Young-diagram inequalities for the SU(3) comb with two-site teeth

For each n ∈ ℤ, the sites aₙ, bₙ and cₙ have three states (colours), P swaps two sites, and

H = Σₙ [4 [P(aₙ, aₙ₊₁) + P(bₙ, cₙ)] + P(aₙ, bₙ)].

Bound the ground-state energy per cell, e, in exact rationals.

Bounds are rounded outwards (lower ones down, upper ones up), but values after ≈ are rounded to the nearest. The gap and percentages come from the printed bounds.

Averaged over n, let x = ⟨P(aₙ, aₙ₊₁)⟩, y = ⟨P(aₙ, bₙ)⟩ and z = ⟨P(bₙ, cₙ)⟩, so that e = 4x + y + 4z. A block here is two groups of sites, with one coupling inside each and one between them. The sum P(A) of all swaps in a group equals Σ(column − row) over the boxes of its Young diagram, which has at most three rows and is written by row lengths. The swaps across are P(A; B) = P(A ∪ B) − P(A) − P(B), and α⊗β → γ gives the diagrams of A, B and A ∪ B. A block's lowest level is a linear inequality on the means, and a linear program combines these.

Single bonds give x ≥ −1, y ≥ −1 and z ≥ −1, so e ≥ −4 − 1 − 4 = −9. Such blocks of three gain nothing in x, y and z alone.

Blocks of four sites:
- P(a₁, b₂, a₃; a₂) is least for [21]⊗[1] → [211], at −2 − 0 = −2, so 2x + y ≥ −2 (the last optimum had −3).
Then e = 2x + (2x + y) + 4z ≥ −2 − 2 − 4 = −8. An optimal point is x = −1, y = 0, z = −1. Such blocks of five or six gain nothing in x, y and z alone.

All two-group blocks of up to six among seven consecutive sites (ordered a₁, b₁, c₁, a₂, …), with 15 unknowns, stay at −8.

From above, take products of antisymmetrized blocks. A swap is −1 inside one, and between blocks its mean is the chance of equal colours. Periods of 1, 2, 3 and 4 cells were searched.
- Single sites, repeated every two cells: give colour 1 to a₁, c₁, b₂ and colour 2 to b₁, a₂, c₂. Then x = 0, y = 0 and z = 0, so e ≤ 0.
- Pairs, repeated every four cells: antisymmetrize a₁a₂ in colours {1, 2}, b₁c₁ in colours {1, 3}, b₂c₂ in colours {1, 3}, a₃a₄ in colours {1, 3}, b₃c₃ in colours {1, 2} and b₄c₄ in colours {1, 2}. Then x = (−2×1 + 2×1/4)/4 = −3/8, y = 1/4 and z = −1, so e ≤ −21/4 = −5.25.
- Up to three sites, repeated every three cells: antisymmetrize a₁a₂a₃ in a singlet, b₁c₁ in colours {1, 2}, b₂c₂ in colours {1, 2} and b₃c₃ in colours {1, 2}. Then x = (−2×1 + 1/3)/3 = −5/9, y = 1/3 and z = −1, so e ≤ −53/9 ≈ −5.8889.

Numerically, weighted clusters of 9 sites certify e ≥ −7.737 (0.9 s for the best cluster tried), and a matrix-product state of bond dimension 32 certifies e ≤ −6.637 (2 s). The gap between the rational bounds −8 and −53/9 is 2.11, about 22% of the best upper bound's depth below the infinite-temperature energy of 3.

The matrix-product state has x = −0.673, y = 0.033 and z = −0.995 (uncertified).

With coupling J on the x and z bonds, e = Jx + y + Jz. The inequalities above give:

J | optimal x, y, z | e ≥
0 to 2 | −1/2, −1, −1 | −1 − (3/2)J
2 to 8 | −1, 0, −1 | −2J